Temple and Schur bounds for V₂Fe₂ as a sulfide-bridged chain

Sites 1, 4 are V³⁺ (s = 1); site 2 is Fe²⁺ (s = 2); site 3 is Fe³⁺ (s = 5/2). H = Σ J Sᵢ·Sⱼ over 3 bonds (model values, cm⁻¹):
J = 200 on 2–3, 3–4
J = 180 on 1–2
Bound E(S), the lowest energy of total spin S, and find the ground state's spin.

Bounds are rounded outwards (lower ones down, upper ones up), and the squared elements w and the terms of Schur's sum are rounded up. Errors and differences come from the printed numbers.

With S(…) summing spins, H is H₀ = 200 S(1,3)·S(2,4) plus V = −20 S₁·S₂ − 200 S₁·S₄. If S(1,3) and S(2,4) have spins a and b, H₀ has Kambe's levels ε = −100 a(a+1) − 100 b(b+1) + 100 S(S+1). Piece by piece,
  −20 S₁·S₂ ≥ −20×1×2 = −40
  −200 S₁·S₄ ≥ −200×1×1 = −200
So V ≥ −40 − 200 = −240.

By Weyl, a sector's nth level is at least its nth ε − 240; ρ is this bound for n = 2. Its first Kambe state has ⟨H⟩ = η ≥ E, where each bond of V adds J × projection factors × the dot product of the groups it joins. V's squared elements w to other states follow from 6j symbols, and only nonzero ones are listed. Temple gives E ≥ η − Σw/(ρ − η) if η < ρ. The Schur complement gives E ≥ L if L < ρ and Σ w/(ε − 240 − L) ≤ η − L.

S = 1/2, 5 multiplets: (a, b) = (7/2, 3) at ε = −2700, (5/2, 3) at −2000, (5/2, 2) at −1400, (3/2, 2) at −900, …
  η = −2700 − 20×(2/7)×(2/3)×(−27/2) − 200×(2/7)×(1/3)×(−27/2) = −16740/7, between −2391.43 and −2391.42, and ρ = −2240.
  To (5/2, 3) at −2000: w = (−2×20 − 200)²×20/441 < 2613
  To (5/2, 2) at −1400: w = (−20 + 200)²×40/63 < 20572
  Temple: E ≥ −2391.43 − 23185/151.42 ≥ −2544.6.
  Schur: L = −2431.2 works, as 2613/191.2 + 20572/791.2 ≤ 13.67 + 26.01 = 39.68 ≤ 39.77.

S = 3/2, 8 multiplets: (a, b) = (7/2, 3) at ε = −2400, (7/2, 2) at −1800, (5/2, 3) at −1700, (3/2, 3) at −1200, …
  η = −2400 − 20×(2/7)×(2/3)×(−12) − 200×(2/7)×(1/3)×(−12) = −14880/7, between −2125.72 and −2125.71, and ρ = −2040.
  To (7/2, 2) at −1800: w = (−20 + 200)²×6/49 < 3968
  To (5/2, 3) at −1700: w = (−2×20 − 200)²×25/147 < 9796
  To (5/2, 2) at −1100: w = (−20 + 200)²×80/147 < 17633
  Temple: E ≥ −2125.72 − 31397/85.71 ≥ −2492.1.
  Schur: L = −2206.7 works, as 3968/166.7 + 9796/266.7 + 17633/866.7 ≤ 23.81 + 36.74 + 20.35 = 80.9 ≤ 80.98.

S = 5/2, 9 multiplets: (a, b) = (7/2, 3) at ε = −1900, (7/2, 2) at −1300, (5/2, 3) at −1200, (7/2, 1) at −900, …
  η = −1900 − 20×(2/7)×(2/3)×(−19/2) − 200×(2/7)×(1/3)×(−19/2) = −11780/7, between −1682.86 and −1682.85, and ρ = −1540.
  To (7/2, 2) at −1300: w = (−20 + 200)²×128/441 < 9405
  To (5/2, 3) at −1200: w = (−2×20 − 200)²×50/147 < 19592
  To (5/2, 2) at −600: w = (−20 + 200)²×20/49 < 13225
  Temple: E ≥ −1682.86 − 42222/142.85 ≥ −1978.5.
  Schur: L = −1790.3 works, as 9405/250.3 + 19592/350.3 + 13225/950.3 ≤ 37.58 + 55.93 + 13.92 = 107.43 ≤ 107.44.

Diagonalization certifies −2417.127 ≤ E(1/2) ≤ −2417.126. Errors from that upper end, relative to η − E ≈ −2391.42 + 2417.126 = 25.706, with Schur and Ritz keeping the lowest Kambe states exactly:
  Weyl: ≥ −2940 (2034%)
  Temple: ≥ −2544.6 (496%)
  1 state: ≥ −2431.2 (55%), ≤ −2391.42 (100%)
  2 states: ≥ −2423.5 (25%), ≤ −2396.7 (79%)
  3 states: ≥ −2417.27 (0.56%), ≤ −2416.40 (2.8%)
  4 states: ≥ −2417.195 (0.27%), ≤ −2416.76 (1.4%)

For other spins Weyl gives E(7/2) ≥ −1440 from (7/2, 3), E(9/2) ≥ −540 from (7/2, 3), E(11/2) ≥ 560 from (7/2, 3), and no less for the rest. So S = 1/2 is lowest, by between −2206.7 + 2417.126 = 210.426 and −2125.71 + 2417.127 = 291.417 cm⁻¹.